Barta bounds for the 4dδ level of AlN¹⁹⁺ at R = 0.6

An electron in ℝ³ has H = −½Δ − 13/r_A − 7/r_B in atomic units, with A and B fixed 0.6 apart. With ξ = (r_A+r_B)/0.6 and η = (r_B−r_A)/0.6, 4dδ is ρ²e^(2iφ)f(ξ)g(η), in cylindrical ρ and φ, where f has one node and g has no node. We enclose its energy E without any integral.

Bounds are rounded outwards (lower ones down, upper ones up). Gaps come from the printed bounds.

For E = −(50/9)p², 2r_Ar_B(H−E) acts on fg as the sum of
X = −(ξ²−1)∂² − 6ξ∂ + p²(ξ²−1) − 12ξ and Y = −(1−η²)∂² + 6η∂ + p²(1−η²) − 3.6η.
X's second eigenvalue α and Y's lowest β grow with p and cancel at 4dδ, so α + β ≥ 0 at some p proves E ≥ −(50/9)p². Barta's inequality, applied between the nodes, keeps them within the ranges of Xf/f and Yg/g for trial functions with the right numbers of nodes. These ratios have poles unless Xf and Yg vanish at the nodes.

From below, take p = 1.394, t = (ξ−1)/(ξ+1) in [0,1), and f = (ξ+1)^(1.31) e^(−1.394ξ)h(t). Then Xf/f has the term (2.788×4.31 − 12)ξ ≥ 0.01628, and the rest is −7.5823 − 4.3361t − [t(1−t)²h″ + (3 − 4.956t − 3.62t²)h′]/h. Put h = (t−0.457)exp(∫v dt) with v = ℓ + (t−0.457)(−0.01), where ℓ ≈ 0.0776 has the least degree that makes Xf vanish at 0.457. That makes the rest
−1.2644 − 0.0158t + 0.0479t² − 0.0163t³ + 0.0018t⁴ − 0.0001t⁵,
whose turning and end values are −1.2644 at t = 0, −1.2658 at 0.18 and −1.2468 at 1. Adding the ξ term's 0.01628, α ≥ −1.250.
Put g = exp(∫v dη) with v = 0.62 + 0.24η. Then Yg/g = 1.9432 − 3.6η − 1.9432η² − (1−η²)(0.6244 + 0.2976η + 0.0576η²) + 6η(0.62 + 0.24η)
= 1.3188 − 0.1776η + 0.0636η² + 0.2976η³ + 0.0576η⁴,
whose turning and end values are 1.3200 at η = −1, 1.3917 at −0.57, 1.2780 at 0.37 and 1.5600 at 1. So β ≥ 1.277, α + β ≥ 0.027, and E ≥ −(50/9)(1.394)² ≥ −10.796. Here and below, coefficients are shown rounded, but each step and value uses the exact ones.

From above, take p = 1.385, and f = (ξ+1)^(1.33) e^(−1.385ξ)h(t). Then Xf/f has the term (2.77×4.33 − 12)ξ ≤ −0.0059, and the rest is −7.6741 − 4.4289t − [t(1−t)²h″ + (3 − 4.88t − 3.66t²)h′]/h. Put h = (t−0.46)exp(∫v dt) with v = ℓ + (t−0.46)(−0.01), where ℓ ≈ 0.0718 has the least degree that makes Xf vanish at 0.46. That makes the rest
−1.3815 − 0.1209t + 0.0404t² − 0.0156t³ + 0.0017t⁴ − 0.0001t⁵,
which runs from −1.3815 at t = 0 to −1.4760 at 1. Adding the ξ term's −0.0059, α ≤ −1.387.
Put g = exp(∫v dη) with v = 0.64 + 0.18η. Then Yg/g = 1.9182 − 3.6η − 1.9182η² − (1−η²)(0.5896 + 0.2304η + 0.0324η²) + 6η(0.64 + 0.18η)
= 1.3286 + 0.0096η − 0.2810η² + 0.2304η³ + 0.0324η⁴,
whose turning and end values are 0.8400 at η = −1, 1.3287 at 0.02, 1.2844 at 0.70 and 1.3200 at 1. So β ≤ 1.329, α + β ≤ −0.058, and E ≤ −(50/9)(1.385)² ≤ −10.656.

At p = 1.394, α's floor −1.250 becomes −3.11 with the node 0.457 at 0.447, −2.34 with the node 0.457 at 0.467 and −1.252 without the coefficient −0.01. At p = 1.394, β's floor 1.277 becomes −2.16 without the coefficient 0.62 and −0.12 without the coefficient 0.24. Without (ξ+1)^(1.31), Xf/f would fall like −3.636ξ and give no bound.

Tuning p, the nodes and the polynomials in the two exponents, of the listed degrees in t and η, gives these bounds on E. It starts from a fit to the finite-difference results below. The slack is how far the floors lie under α and β at the true p.
degrees | lower | upper | gap/(−E) | slack under α, β | time
1, 0 | −14.5 | −9.3 | 48% | 0.005, 5 | 70 ms
1, 1 | −11.61 | −10.61 | 9.3% | 0.005, 1 | 70 ms
2, 2 | −10.759 | −10.720 | 0.36% | 0.0003, 0.04 | 90 ms
2, 3 | −10.73733 | −10.73651 | 0.0076% | 0.0003, 0.0005 | 90 ms
3, 4 | −10.73701 | −10.73666 | 0.0033% | 2×10⁻⁶, 0.0002 | 0.1 s
4, 6 | −10.7368663 | −10.7368651 | 1.1×10⁻⁵% | <10⁻⁶, 1×10⁻⁶ | 0.1 s

Finite differences, uncertified, give E ≈ −10.7369 and α = −β ≈ −1.311, with f vanishing at t ≈ 0.458. At degree 2, the best Yg/g touches its floor at −1.00 (weight 0.10) and 0.32 (weight 0.90), the weights being the Lagrange multipliers of the search for the highest floor. As a distribution these have ⟨η⟩ = 0.19 and ⟨η²⟩ = 0.19, against the true 0.18 and 0.17.